Weighted clusters for the spin-1/2 XXZ model in a field on the stacked star lattice, J = (1, 1, 1), Δ = 3, h = 2.5

Spins 1/2 sit on the infinite stacked star lattice (identical layers directly above each other). Its 3D cell has six sites (A1 to A6), and A6(0,−1,0) is A6 shifted by (0,−1,0) cells. Each cell's 15 bonds form three symmetry classes:
class 1, J₁ = 1: A1–A2, A1–A3, A2–A3, A4–A5, A4–A6, A5–A6 (in a layer, making triangles)
class 2, J₂ = 1: A1–A6(0,−1,0), A2–A4, A3–A5(−1,0,0) (in a layer, making dimers)
class 3, J₃ = 1: A1–A1(0,0,1), A2–A2(0,0,1), A3–A3(0,0,1), A4–A4(0,0,1), A5–A5(0,0,1), A6–A6(0,0,1) (between layers, making chains)
H = Σ J (SˣᵢSˣⱼ + SʸᵢSʸⱼ + Δ SᶻᵢSᶻⱼ) − h Σ Sᶻᵢ counts each bond once, with Δ = 3, h = 2.5 and ħ = 1. Bound the ground-state energy per site, e.

Bounds are rounded outwards (lower ones down, upper ones up). Gaps and percentages come from the printed numbers.

Let t₁, t₂, t₃ be the means of ⟨SˣSˣ + SʸSʸ⟩ over each class, z₁, z₂, z₃ those of ⟨SᶻSᶻ⟩ over each class and m that of ⟨Sᶻ⟩ over the sites. Then e = t₁ + 0.5 t₂ + t₃ + 3z₁ + 1.5 z₂ + 3z₃ − 2.5 m. Let each bond take the field 0.5 |J| from each end. One bond splits by its total Sᶻ, with levels −1.25, −0.25, 0.25, 1.25. Term by term, e ≥ −(5/2) × 1.25 = −3.1250.

Any state bounds e from above. These repeat a unit along the given cell vectors, perhaps with commuting or disjoint gates on top, so that interval arithmetic can evaluate them on the infinite lattice.
optimized unit | repeated by | e ≤
twelve unentangled spins | (1,0,0) (0,1,0) (0,0,2) | −1.375 + 10⁻⁶
twelve spins with 30 commuting gates exp(−iθSᶻSᶻ), one a bond, in local axes | (1,0,0) (0,1,0) (0,0,2) | −1.4417
two 12-site clusters | (1,0,0) (0,1,2) (0,0,4) | −1.4187
two 12-site clusters joined by six 4-site gates | (1,0,0) (0,1,2) (0,0,4) | −1.4444

For Anderson's cluster bound, spread one cell's total couplings, 6 for t₁, 3 for t₂, 6 for t₃, 18 for z₁, 9 for z₂, 18 for z₃ and −15 for m, over the matching terms in a cluster, to make an operator W. Averaged over its symmetry copies, ⟨W⟩ = 6e in the ground state, so e ≥ λ/6 for its lowest eigenvalue λ. The weights can be tuned, and other terms added with weights that cancel over equivalent places, since neither changes that average. These are five of 38 clusters tried with tuned weights, each the best trade-off of bound and simplicity in its size range, except IV, picked as a weaker contrast:
I, A1 with its five neighbours: A1, A6(0,−1,0), A2, A3, A1(0,0,1), A1(0,0,−1)
II, a class-2 bond with seven of its eight neighbours: A1, A6(0,−1,0), A1(0,0,1), A1(0,0,−1), A6(0,−1,1), A6(0,−1,−1), A2, A3, A4(0,−1,0)
III, a class-3 bond with its eight neighbours and two further sites: A1, A1(0,0,1), A6(0,−1,0), A6(0,−1,1), A1(0,0,−1), A1(0,0,2), A6(0,−1,−1), A6(0,−1,2), A2, A3, A2(0,0,1), A3(0,0,1)
IV, a square with six of its ten neighbours and two further sites: A1, A2, A2(0,0,1), A1(0,0,1), A3, A3(0,0,1), A5(−1,0,0), A5(−1,0,1), A4, A4(0,0,1), A6(0,−1,0), A6(0,−1,1)
V, a class-3 bond with its eight neighbours and four further sites: A1, A1(0,0,1), A6(0,−1,0), A6(0,−1,1), A1(0,0,−1), A1(0,0,2), A6(0,−1,−1), A6(0,−1,2), A1(0,0,−2), A1(0,0,3), A2, A3, A2(0,0,1), A3(0,0,1)

The table has certified lower bounds on e, with the number of free weights in brackets. The gap is from a row's best bound to the best trial state's energy, relative to that energy's magnitude, 1.4444.
cluster | sites | bonds by class | equal weights | tuned weights | added pair terms | added three-site terms | gap | seconds
I | 6 | 3+1+2 | −2.3028 | −1.5511 (5) | none free | −1.5457 (6) | 7.0% | 0.4
II | 9 | 4+3+4 | −1.8626 | −1.5172 (16) | −1.5071 (32) | −1.4930 (147) | 3.4% | 4
III | 12 | 6+4+8 | −1.5877 | −1.4860 (16) | −1.4806 (32) | −1.4611 (156)* | 1.2% | 47
IV | 12 | 6+6+6 | −1.6458 | −1.6136 (3) | none free | −1.6083 (7) | 11% | 2
V | 14 | 6+4+10 | −1.6266 | −1.4818 (19) | −1.4757 (47) | not run | 2.2% | 25
A * marks a search that stopped early. On III, tuned weights close 71% of the gap from −1.5877, added pair terms 3.8% and added three-site terms 14%. The 9 sites of II beat the 12 of IV by 0.1153.

Number the sites of I from 1 to 6. Each row's terms share its weight evenly.
for | terms | equal weight | mean in a ground state of that W | tuned weight
t₁ | 1–3, 1–4 | 4 | −0.064 | 5.47
t₁ | 3–4 | 2 | 0.004 | 0.53
t₂ | 1–2 | 3 | −0.093 | 3
t₃ | 1–5, 1–6 | 6 | −0.093 | 6
z₁ | 1–3, 1–4 | 12 | −0.234 | 12.51
z₁ | 3–4 | 6 | 0.246 | 5.49
z₂ | 1–2 | 9 | −0.237 | 9
z₃ | 1–5, 1–6 | 18 | −0.237 | 18
m | 1 | −2.5 | −0.465 | −7.81
m | 2 | −2.5 | 0.491 | −2.29
m | 3, 4 | −5 | 0.496 | −0.31
m | 5, 6 | −5 | 0.491 | −4.59
Equal weights let m be −0.465 on site 1 but 0.496 on the equivalent site 3. Tuning gives these two terms the weights −7.8 and −0.16, and both means become 0.036 in a mixture of the tuned W's lowest states. For total Sᶻ = 0, 1, 2, 3, W's lowest levels are −7.9628, −9.3087, −9.3087, 3.7500, and no other sector goes below the least of them. With these rounded weights, interval Cholesky factorization proves W ≥ −9.3088, so e ≥ −1.5515. The table's −1.5511 comes from a separate certificate, with the weights tuned to seven decimals.

The best lower bound is the table's entry for III with added three-site terms, whose certificate isn't printed. So −1.4611 ≤ e ≤ −1.4444, which is 0.0694 to 0.0861 below the unentangled state's −1.375.
uncertified mean | optimum of cluster III | best trial state | difference × coefficient in e
t₁ | −0.0471 | −0.0344 | 0.0127
t₂ | −0.0980 | −0.0686 | 0.0147
t₃ | −0.0961 | −0.0688 | 0.0273
z₁ | −0.0817 | −0.0815 | 0.0006
z₂ | −0.2267 | −0.2362 | −0.0143
z₃ | −0.2264 | −0.2361 | −0.0291
m | 0.0017 | 0.0000 | 0.0043
The last column adds up to 0.0162, which differs from cluster III's gap of 0.0167 as its optimum's means are only approximate.

Retuning cluster III, without added terms, at other values of h gives these bounds, beside some of its uncertified means:
h | e ≥ | m
1 | −1.4686 | 0.01
1.5 | −1.4722 | 0.01
2 | −1.4776 | 0.01
3 | −1.5011 | 0.04
3.5 | −1.5286 | 0.07
4.5 | −1.6299 | 0.12
Used as a trial state at another h, the original ground state has energy e + (−m)(h − 2.5), which can't be below that row's bound. Since e ≤ −1.4444, h = 3.5 gives m ≤ (−1.5286 + 1.4444)/(−1) ≤ 0.085 and h = 1 gives m ≥ (−1.4686 + 1.4444)/1.5 ≥ −0.017.